A lower bound worked in full for hydroxylamine (H₂NOH), (4e, 4o)

The model geometry is Cs, with these bond lengths in Å: N–O 1.41; N–H1, N–H2 1.02; O–H3 0.96. Angles: H1–N–O 105°, H3–O–N 104°. Dihedral: H1–N–O–H3 124°. H is the Coulomb Hamiltonian of 4 electrons in the 4 natural orbitals of a ¹A′ CASSCF/cc-pVDZ solution, with 7 inner orbitals (6 a′, 1 a″) kept full.

Orbitals (Cs labels; main atomic weights):
1 (a′): σ(N–H); N 2p 52%, H1/H2 1s 34%
2 (a″): σ(N–H); N 2p 59%, H1/H2 1s 39%
3 (a′): σ*(N–H); H1/H2 1s 53%, N 2s 20%, non-valence 10%
4 (a″): σ*(N–H); H1/H2 1s 59%, N 2p 36%

With E_pq = Σ_σ a†_pσ a_qσ, and leaving out the constant energy of the nuclei and inner orbitals, H = Σ h_pq E_pq + ½ Σ (pq|rs)(E_pq E_rs − δ_qr E_ps). The integrals below, rounded to whole millihartrees (mEh), define this finite model, whose lower bounds say nothing about the continuum. Those not related to them by permutation symmetry are zero.
h₁₁ = −2561, h₂₂ = −2301, h₃₃ = −1521, h₄₄ = −1446, h₁₃ = 343, h₂₄ = 274
(11|11) = 692, (22|22) = 601, (33|33) = 668, (44|44) = 646, (11|22) = 594, (11|33) = 658, (11|44) = 595, (22|33) = 581, (22|44) = 601, (33|44) = 608
(12|12) = 118, (13|13) = 156, (14|14) = 48, (23|23) = 64, (24|24) = 148, (34|34) = 123
(11|13) = −137, (11|24) = −80, (12|14) = 24, (12|23) = 38, (12|34) = 110, (13|22) = −83, (13|24) = 118, (13|33) = −134, (13|44) = −101, (14|23) = 54, (14|34) = 33, (22|24) = −91, (23|34) = 48, (24|33) = −75, (24|44) = −119

Enclose its lowest singlet energy E by a trial state and a certificate short enough to check.

Energy bounds are rounded outwards (lower ones down, upper ones up), and floors on eigenvalues and the certificate's constant are rounded down. Gaps come from the printed energies.

The determinant Φ with occupations |2200⟩ has E₀ = 2h₁₁ + 2h₂₂ + (11|11) + (22|22) + 4(11|22) − 2(12|12) = −6291. These orthogonal functions have its spin:
E₃₁E₄₂Φ, with squared norm 4 and coupling to Φ 4(13|24) − 2(14|23) = 364
E₃₁²Φ/2, with coupling to Φ (13|13) = 156, lies −2h₁₁ + 2h₃₃ − (11|11) + (33|33) − 4(11|22) + 4(22|33) + 2(12|12) − 2(23|23) = 2112 above it
E₄₂²Φ/2, with coupling to Φ (24|24) = 148
E₃₂²Φ/2, with coupling to Φ (23|23) = 64
E₄₁²Φ/2, with coupling to Φ (14|14) = 48
On Φ and these, H − E₀ has the lower triangle [0; 364, 8906; 156, 252, 2112; 148, 252, 0, 1899; 64, −328, 118, 123, 1807; 48, −328, 123, 118, 0, 2152]. The coefficients 1, −0.04, −0.07, −0.07, −0.03, −0.02 give E ≤ −6291 − 37.852/1.0175 ≤ −6328.20. Full CI, which is numerically exact, gives E ≤ −6335.475, so the correlation energy E₀ − E is 44.475 mEh.

On 4 electrons, H is a sum over pairs of K = (h + h′)/3 + v, where h and h′ act on the pair's two electrons and v is their repulsion. A singlet has on average 3 singlet and 3 triplet pairs. Each costs at least K's lowest eigenvalue for its spin (the D condition). The normalized pair 11 has 2×(−2561)/3 + 692 = −1015.3, and 12 has (−2561 − 2301)/3 + 594 ± 118. Here are K's blocks, as rounded lower triangles, each with a floor on its eigenvalues that was proved by exact elimination.
Singlet 11, 13, 22, 24, 33, 44: [−1015.3; −32.1, −546.7; 118.0, 53.7, −933.0; 33.9, 164.0, 0.5, −500.0; 156.0, −27.8, 64.0, 67.9, −346.0; 48.0, 46.7, 148.0, −39.1, 123.0, −318.0] ≥ −1120.6
Singlet 12, 14, 23, 34: [−908.7; 35.3, −692.7; 69.3, 228.0, −629.0; 172.0, 46.3, 64.3, −258.0] ≥ −961.1
Triplet 12, 14, 23, 34: [−1144.7; −12.7, −788.7; 6.7, −8.0, −757.0; 64.0, −19.7, 31.7, −504.0] ≥ −1151.4
Triplet 13, 24: [−858.7; 56.0, −796.0] ≥ −891.6
So E ≥ −3×1120.6 − 3×1151.4 = −6816.0, a gap of 1080% of the correlation energy.

Holes give the Q condition. The full shell has the Fock elements F₁₁ = −2561 + 692 + 2×594 − 118 + 2×658 − 156 + 2×595 − 48 = 1503, F₂₂ = −2301 + 601 + 2×594 − 118 + 2×581 − 64 + 2×601 − 148 = 1522, F₃₃ = −1521 + 668 + 2×658 − 156 + 2×581 − 64 + 2×608 − 123 = 2498, F₄₄ = −1446 + 646 + 2×595 − 48 + 2×601 − 148 + 2×608 − 123 = 2489, F₁₃ = −367 and F₂₄ = −318, and the energy tr(h + F) = 183. Its 4 holes have −F for h and the same repulsion, and form 3 singlet and 3 triplet pairs.
Singlet 11, 13, 22, 24, 33, 44: [−310.0; −20.7, −519.7; 118.0, 53.7, −413.7; 33.9, 164.0, 21.2, −588.0; 156.0, −16.5, 64.0, 67.9, −997.3; 48.0, 46.7, 148.0, −18.4, 123.0, −1013.3] ≥ −1153.6
Singlet 12, 14, 23, 34: [−296.3; 50.0, −687.7; 77.3, 228.0, −695.0; 172.0, 54.3, 79.0, −931.3] ≥ −987.0
Triplet 12, 14, 23, 34: [−532.3; 2.0, −783.7; −1.3, −8.0, −823.0; 64.0, −11.7, 17.0, −1177.3] ≥ −1184.8
Triplet 13, 24: [−831.7; 56.0, −884.0] ≥ −919.7
So E ≥ 183 − 3×1153.6 − 3×1184.8 = −6832.2, a gap of 1117%.

Subtracting squares first does better. Let γ_pq = ⟨E_pq⟩ and Γ_pq,rs = Σ_στ ⟨a†_pσ a†_qτ a_sτ a_rσ⟩ = Γ_qp,sr = Γ_rs,pq in a real state, so that ⟨H⟩ = Σ h_pq γ_pq + ½ Σ (pr|qs) Γ_pq,rs. ‖B‖² is ⟨B†B⟩ summed over any spin components, P†_pq = a†_p↑a†_q↓ + a†_q↑a†_p↓ (one term if p = q), and σ_pq = a†_p σ a_q with Pauli's matrices.
s₁ = ‖E₁₂ + 0.86E₃₄ + 0.5E₂₃‖² = γ₂₂ + 0.25γ₃₃ + 0.7396γ₄₄ + Γ₁₂,₂₁ + 0.25Γ₂₃,₃₂ + 0.7396Γ₃₄,₄₃ + Γ₁₃,₂₂ + 1.72Γ₁₄,₂₃ + 0.86Γ₂₄,₃₃
s₂ = ‖P†₂₂ + 0.51P†₁₁ + 0.09P†₃₃ + 0.09P†₄₄‖² = 1.2763 − 0.2601γ₁₁ − γ₂₂ − 0.0081γ₃₃ − 0.0081γ₄₄ + 0.13005Γ₁₁,₁₁ + 0.5Γ₂₂,₂₂ + 0.00405Γ₃₃,₃₃ + 0.00405Γ₄₄,₄₄ + 0.51Γ₁₁,₂₂ + 0.0459Γ₁₁,₃₃ + 0.0459Γ₁₁,₄₄ + 0.09Γ₂₂,₃₃ + 0.09Γ₂₂,₄₄ + 0.0081Γ₃₃,₄₄
s₃ = ‖P†₁₂ + 0.54P†₂₃ + 0.1P†₃₄ + 0.09P†₁₄‖² = 2.6194 − 1.0081γ₁₁ − 1.2916γ₂₂ − 0.3016γ₃₃ − 0.0181γ₄₄ − 1.098γ₁₃ − 0.288γ₂₄ + Γ₁₂,₁₂ + Γ₁₂,₂₁ + 0.0081Γ₁₄,₁₄ + 0.0081Γ₁₄,₄₁ + 0.2916Γ₂₃,₂₃ + 0.2916Γ₂₃,₃₂ + 0.01Γ₃₄,₃₄ + 0.01Γ₃₄,₄₃ + 0.18Γ₁₂,₁₄ + 1.08Γ₁₂,₂₃ + 1.08Γ₁₂,₃₂ + 0.2Γ₁₂,₃₄ + 0.18Γ₁₂,₄₁ + 0.2Γ₁₂,₄₃ + 0.0972Γ₁₄,₂₃ + 0.0972Γ₁₄,₃₂ + 0.018Γ₁₄,₃₄ + 0.018Γ₁₄,₄₃ + 0.108Γ₂₃,₃₄ + 0.108Γ₂₃,₄₃
s₄ = ‖E₁₃ + 0.76E₂₄ + 0.14E₃₁ + 0.14E₄₂‖² = 0.0196γ₁₁ + 0.0196γ₂₂ + γ₃₃ + 0.5776γ₄₄ + 1.0196Γ₁₃,₃₁ + 0.5972Γ₂₄,₄₂ + 0.28Γ₁₁,₃₃ + 0.4928Γ₁₂,₃₄ + 1.5592Γ₁₄,₃₂ + 0.2128Γ₂₂,₄₄
s₅ = ‖σ₁₃ + 0.73σ₂₄ − 0.11σ₃₁ − 0.1σ₄₂‖² = 0.0363γ₁₁ + 0.03γ₂₂ + 3γ₃₃ + 1.5987γ₄₄ − 2.0242Γ₁₃,₁₃ − 1.0121Γ₁₃,₃₁ − 1.0858Γ₂₄,₂₄ − 0.5429Γ₂₄,₄₂ + 0.66Γ₁₁,₃₃ + 0.3606Γ₁₂,₃₄ + 0.7212Γ₁₂,₄₃ − 2.964Γ₁₄,₂₃ − 1.482Γ₁₄,₃₂ + 0.438Γ₂₂,₄₄
s₆ = ‖E₂₃ + 0.9E₁₄ + 0.06E₃₂ + 0.05E₄₁‖² = 0.0025γ₁₁ + 0.0036γ₂₂ + γ₃₃ + 0.81γ₄₄ + 0.8125Γ₁₄,₄₁ + 1.0036Γ₂₃,₃₂ + 0.09Γ₁₁,₄₄ + 0.208Γ₁₂,₄₃ + 1.806Γ₁₃,₄₂ + 0.12Γ₂₂,₃₃
s₇ = ‖E₃₄ + 0.81E₁₄ + 0.65E₁₂‖² = 0.4225γ₂₂ + 1.6561γ₄₄ + 1.053γ₂₄ + 0.4225Γ₁₂,₂₁ + 0.6561Γ₁₄,₄₁ + Γ₃₄,₄₃ + 1.053Γ₁₂,₄₁ + 1.3Γ₁₄,₂₃ + 1.62Γ₁₄,₄₃
s₈ = ‖E₁₄ − 0.83E₂₃ + 0.68E₂₁‖² = 0.4624γ₁₁ + 0.6889γ₃₃ + γ₄₄ − 1.1288γ₁₃ + 0.4624Γ₁₂,₂₁ + Γ₁₄,₄₁ + 0.6889Γ₂₃,₃₂ + 1.36Γ₁₁,₂₄ − 1.1288Γ₁₂,₂₃ − 1.66Γ₁₃,₄₂
s₉ = ‖P†₁₁ − 0.51P†₂₂ + 0.05P†₃₃‖² = 1.2626 − γ₁₁ − 0.2601γ₂₂ − 0.0025γ₃₃ + 0.5Γ₁₁,₁₁ + 0.13005Γ₂₂,₂₂ + 0.00125Γ₃₃,₃₃ − 0.51Γ₁₁,₂₂ + 0.05Γ₁₁,₃₃ − 0.0255Γ₂₂,₃₃
s₁₀ = ‖E₂₄ − 0.76E₁₃ + 0.03E₃₁ + 0.01E₄₂‖² = 0.0009γ₁₁ + 0.0001γ₂₂ + 0.5776γ₃₃ + γ₄₄ + 0.5785Γ₁₃,₃₁ + 1.0001Γ₂₄,₄₂ − 0.0456Γ₁₁,₃₃ + 0.0448Γ₁₂,₃₄ − 1.5194Γ₁₄,₃₂ + 0.02Γ₂₂,₄₄

In ⟨H⟩ − 70s₁ − 293s₂ − 98s₃ − 350s₄ − 38s₅ − 165s₆ − 25.3s₇ − 32.8s₈ − 66.4s₉ − 73s₁₀, these coefficients change:
constant: −1.2763×293 − 2.6194×98 − 1.2626×66.4 ≥ −714.5
γ₁₁: −2561 + 0.2601×293 + 1.0081×98 − 0.0196×350 − 0.0363×38 − 0.0025×165 − 0.4624×32.8 + 66.4 − 0.0009×73 ≈ −2343.48
γ₂₂: −2301 − 70 + 293 + 1.2916×98 − 0.0196×350 − 0.03×38 − 0.0036×165 − 0.4225×25.3 + 0.2601×66.4 − 0.0001×73 ≈ −1953.44
γ₃₃: −1521 − 0.25×70 + 0.0081×293 + 0.3016×98 − 350 − 3×38 − 165 − 0.6889×32.8 + 0.0025×66.4 − 0.5776×73 ≈ −2200.16
γ₄₄: −1446 − 0.7396×70 + 0.0081×293 + 0.0181×98 − 0.5776×350 − 1.5987×38 − 0.81×165 − 1.6561×25.3 − 32.8 − 73 ≈ −2037.88
γ₁₃: 686 + 1.098×98 + 1.1288×32.8 ≈ 830.63
γ₂₄: 548 + 0.288×98 − 1.053×25.3 ≈ 549.58
Γ₁₁,₁₁: 346 − 0.13005×293 − 0.5×66.4 ≈ 274.7
Γ₁₂,₁₂: 594 − 98 = 496
Γ₁₂,₂₁: 118 − 70 − 98 − 0.4225×25.3 − 0.4624×32.8 ≈ −75.86
Γ₁₃,₁₃: 658 + 2.0242×38 ≈ 734.92
Γ₁₃,₃₁: 156 − 1.0196×350 + 1.0121×38 − 0.5785×73 ≈ −204.63
Γ₁₄,₁₄: 595 − 0.0081×98 ≈ 594.21
Γ₁₄,₄₁: 48 − 0.0081×98 − 0.8125×165 − 0.6561×25.3 − 32.8 ≈ −136.26
Γ₂₂,₂₂: 300.5 − 0.5×293 − 0.13005×66.4 ≈ 145.36
Γ₂₃,₂₃: 581 − 0.2916×98 ≈ 552.42
Γ₂₃,₃₂: 64 − 0.25×70 − 0.2916×98 − 1.0036×165 − 0.6889×32.8 ≈ −170.27
Γ₂₄,₂₄: 601 + 1.0858×38 ≈ 642.26
Γ₂₄,₄₂: 148 − 0.5972×350 + 0.5429×38 − 1.0001×73 ≈ −113.4
Γ₃₃,₃₃: 334 − 0.00405×293 − 0.00125×66.4 ≈ 332.73
Γ₃₄,₃₄: 608 − 0.01×98 = 607.02
Γ₃₄,₄₃: 123 − 0.7396×70 − 0.01×98 − 25.3 ≈ 44.95
Γ₄₄,₄₄: 323 − 0.00405×293 ≈ 321.81
Γ₁₁,₂₂: 118 − 0.51×293 + 0.51×66.4 ≈ 2.43
Γ₁₁,₂₄: 48 − 1.36×32.8 ≈ 3.39
Γ₁₁,₃₃: 156 − 0.0459×293 − 0.28×350 − 0.66×38 − 0.05×66.4 + 0.0456×73 ≈ 19.48
Γ₁₁,₄₄: 48 − 0.0459×293 − 0.09×165 ≈ 19.7
Γ₁₂,₁₄: −160 − 0.18×98 = −177.64
Γ₁₂,₂₃: 76 − 1.08×98 + 1.1288×32.8 ≈ 7.18
Γ₁₂,₃₂: −166 − 1.08×98 = −271.84
Γ₁₂,₃₄: 236 − 0.2×98 − 0.4928×350 − 0.3606×38 − 0.0448×73 ≈ 26.95
Γ₁₂,₄₁: 48 − 0.18×98 − 1.053×25.3 ≈ 3.72
Γ₁₂,₄₃: 108 − 0.2×98 − 0.7212×38 − 0.208×165 ≈ 26.67
Γ₁₃,₂₂: 76 − 70 = 6
Γ₁₃,₄₂: 108 − 1.806×165 + 1.66×32.8 ≈ −135.54
Γ₁₄,₂₃: 220 − 1.72×70 − 0.0972×98 + 2.964×38 − 1.3×25.3 ≈ 169.82
Γ₁₄,₃₂: 236 − 0.0972×98 − 1.5592×350 + 1.482×38 + 1.5194×73 ≈ −152.01
Γ₁₄,₃₄: −202 − 0.018×98 ≈ −203.76
Γ₁₄,₄₃: 66 − 0.018×98 − 1.62×25.3 = 23.25
Γ₂₂,₃₃: 64 − 0.09×293 − 0.12×165 + 0.0255×66.4 ≈ 19.52
Γ₂₂,₄₄: 148 − 0.09×293 − 0.2128×350 − 0.438×38 − 0.02×73 ≈ 29.05
Γ₂₃,₃₄: 96 − 0.108×98 ≈ 85.42
Γ₂₃,₄₃: −150 − 0.108×98 ≈ −160.58
Γ₂₄,₃₃: 96 − 0.86×70 = 35.8
Γ₃₃,₄₄: 123 − 0.0081×293 ≈ 120.63
Sharing each, unrounded, among its equal moments gives new integrals, and a new K.
Singlet 11, 13, 22, 24, 33, 44: [−1012.93; 2.03, −984.26; 2.43, 4.24, −1011.57; 2.40, 42.23, 0.84, −801.58; 19.48, 6.28, 19.52, 25.31, −801.32; 19.70, 46.67, 29.05, −38.75, 120.63, −714.96] ≥ −1015.13
Singlet 12, 14, 23, 34: [−1012.16; 4.64, −1002.50; 6.11, 8.90, −1002.38; 26.81, 48.18, 54.01, −760.72] ≥ −1015.13
Triplet 12, 14, 23, 34: [−860.45; 0.92, −729.99; 1.07, 160.91, −661.85; 0.14, 24.93, 31.40, −850.61] ≥ −860.49
Triplet 13, 24: [−575.00; 177.77, −574.79] ≥ −752.67
So E ≥ −714.5 − 3×1015.13 − 3×860.49 = −6341.36, a gap of 13%, and with the short trial state −6341.36 ≤ E ≤ −6328.20.

What each square buys, with the weights optimized afresh each time:
square | E ≥ with those up to it | E ≥ with all but it
s₁ | −6629 | −6390.5
s₂ | −6533.1 | −6578
s₃ | −6420.4 | −6446.9
s₄ | −6374.4 | −6415.2
s₅ | −6362.8 | −6348.4
s₆ | −6357.0 | −6349.2
s₇ | −6353.9 | −6350.5
s₈ | −6350.7 | −6353.3
s₉ | −6343.0 | −6350.7
s₁₀ | −6340.9 | −6343.0

A semidefinite program over all squares of aa, a†a† and a†a (DQG) certifies −6336.734 (a gap of 2.8%, in 0.03 s). Adding T1 and T2′, the sums of two squares of cubic operators whose three-electron terms cancel, gives −6335.498 (a gap of 0.052%, in 0.08 s).